Stretching zero-point energy of 4-methylisothiazole

Consider the 5 bonds to hydrogen of 4-methylisothiazole (SMILES Cc1cnsc1), leaving out all other motion: 1 and 2 are C–H (1.103 Å, a = 1.95 Å⁻¹); 3 is C–H (1.100 Å, a = 1.93 Å⁻¹); 4 is C–H (1.096 Å, a = 1.92 Å⁻¹); 5 is C–H (1.090 Å, a = 1.9 Å⁻¹). With Δrᵢ a bond's extension and aᵢ its Morse parameter, let xᵢ = aᵢΔrᵢ ∈ ℝ, pᵢ = −i∂/∂xᵢ and yᵢ = 1 − exp(−xᵢ). Wilson's kinetic matrix and B3LYP/def2-SVP force constants, rounded and without couplings under 0.4%, give symmetric matrices g and f. In cm⁻¹, H = p·gp + y·fy, with

p·gp = 68.9(p₁² + p₂²) + 67.5p₃² + 66.8p₄² + 65.5p₅² − 3.1p₁p₂ − 3.2(p₁p₃ + p₂p₃),
y·fy = 34600(y₁² + y₂²) + 36200y₃² + 37700y₄² + 40000y₅² + 480y₁y₂ + 320(y₁y₃ + y₂y₃).

Bound its lowest eigenvalue E. All claims are about this model, not about experiment.

Bounds, including any figure marked "at least", are rounded outwards (lower ones down, upper ones up); within lower bounds, ε and d·η/2 are rounded up, and the bonds' energies down, while the full N is shrunk slightly. The percentages below come from the printed numbers.

Uncoupled, each bond would be a Morse oscillator with energy √(gᵢᵢfᵢᵢ) − gᵢᵢ/4, in all 2·1526.7763 + 1546.2949 + 1570.2342 + 1602.2664 = 7772.3481. Since |2gᵢⱼpᵢpⱼ| ≤ ε(gᵢᵢpᵢ² + gⱼⱼpⱼ²) for ε = |gᵢⱼ|/√(gᵢᵢgⱼⱼ), and likewise for f, paying for the cross terms leaves the shares (0.953, 0.953, 0.952, 1, 1) of the gᵢᵢ and (0.988, 0.988, 0.99, 1, 1) of the fᵢᵢ. So E ≥ 2·1481.79 + 1501.48 + 1570.23 + 1602.26 = 7637.55, and with one quantum in bond 1 the next level is at least 10502.65.

Completing a square with any vector field F(x) gives p·gp ≥ div F − F·g⁻¹F. Take F = N(y − η) for a matrix N with diagonal d, so that div F = Σdᵢ(1 − yᵢ), and put η = f⁻¹d/2. What remains is a quadratic form, and

E ≥ tr N − d·η/2 whenever f − Nᵀg⁻¹N ⪰ 0.

For N = diag(1516.6, 1516.6, 1533.1, 1586.9, 1618.6) that matrix has the pivots 1180, 943, 3.70, 1.62, 2.05, and E ≥ 7771.8 − 82.03. The choice N = √(gf) makes the matrix vanish. Its trace is half the sum of the harmonic frequencies 3041.9, 3111.7, 3146.8, 3173.9, 3237.3, which before their rounding is at least 7855.7966. It has d = (1543.68, 1543.68, 1562.86, 1586.93, 1618.64) and η = (0.0221, 0.0221, 0.0214, 0.0210, 0.0202), whose unrounded values give d·η/2 ≤ 83.8378. A rounded version that passes the test exactly is N = [1543.67, −12.17, −15.24, 0, 0; −12.17, 1543.67, −15.24, 0, 0; −14.52, −14.52, 1562.86, 0, 0; 0, 0, 0, 1586.93, 0; 0, 0, 0, 0, 1618.64], which gives 7771.932.

From above, take the product of exp(−bᵢ(1 − mᵢ)xᵢ + bᵢyᵢ), with b = (22.41, 22.41, 23.16, 23.76, 24.71) and means ⟨y⟩ = m = (0.0221, 0.0221, 0.0214, 0.021, 0.0202). Its energy is 3844.673 (kinetic) + 3844.357 (variances) + 83.861 (m·fm). Ritz's method multiplies it by polynomials in y. Each distance below is to the best opposite bound, 7771.965874 or 7771.965875, relative to the anharmonic correction 83.8378.

method | bound | distance | time
N diagonal | ≥ 7689.77 | 98% | 20 ms
N on bonds that meet (11 entries) | ≥ 7771.9588 | 0.0084% | 20 ms
N full (25 entries) | ≥ 7771.9588 | 0.0084% | 5 ms
degree 0 (1 function) | ≤ 7772.89 | 1.1% | 30 ms
degree 2 (21 functions) | ≤ 7771.980 | 0.017% | 30 ms
degree 4 (126 functions) | ≤ 7771.965898 | 2.9×10⁻⁵% | 40 ms
degree 6 (462 functions) | ≤ 7771.965875 | 1.2×10⁻⁶% | 40 ms

Temple's inequality, with the variance 0.001485 at degree 6 and the next level's bound 10502.65, gives E ≥ 7771.965874. That beats the full N. So 7771.965874 ≤ E ≤ 7771.965875 for 4-methylisothiazole, and the uncoupled value is too high by at least 0.38.

Forcing some entries of N to zero, and maximizing its trace again, shows what the 5 kinds of pair with the largest |NᵢⱼNⱼᵢ| are worth; the loss is the fall in the lower bound. Couplings are relative to the geometric mean of the diagonal, and the correlation of the y's is the Ritz state's.

pairs | bonds | in g | in f | correlation | loss
(1,3) (2,3) | C–H, C–H | −0.023 | 0.005 | −0.014 | 41
(1,2) | C–H, C–H | −0.022 | 0.007 | −0.015 | 24
(1,4) (2,4) | C–H, C–H | 0 | 0 | 0.000 | <0.3
(1,5) (2,5) | C–H, C–H | 0 | 0 | 0.000 | <0.3
(3,4) | C–H, C–H | 0 | 0 | 0.000 | <0.3

For other masses, recalculate the full N, and the Ritz value at degree 6 with b and m adapted to the new g. A deuteron on bond 1 makes g₁₁ = 37.12 and 7368.8282 ≤ E ≤ 7368.8363. A deuteron on bond 3 makes g₃₃ = 36.37 and 7363.6490 ≤ E ≤ 7363.6572. A deuteron on bond 4 makes g₄₄ = 35.99 and 7357.5546 ≤ E ≤ 7357.5617. A deuteron on bond 5 makes g₅₅ = 35.33 and 7349.6408 ≤ E ≤ 7349.6479. In this model deuterium therefore prefers bond 5 (C–H), by at least 7.9 cm⁻¹.

Gaps and ratios use the printed bounds unless stated. Intermediate decimals and uncertified values are each rounded from full precision. The final lower bound is from Temple's inequality. The rounded N that is printed proves less.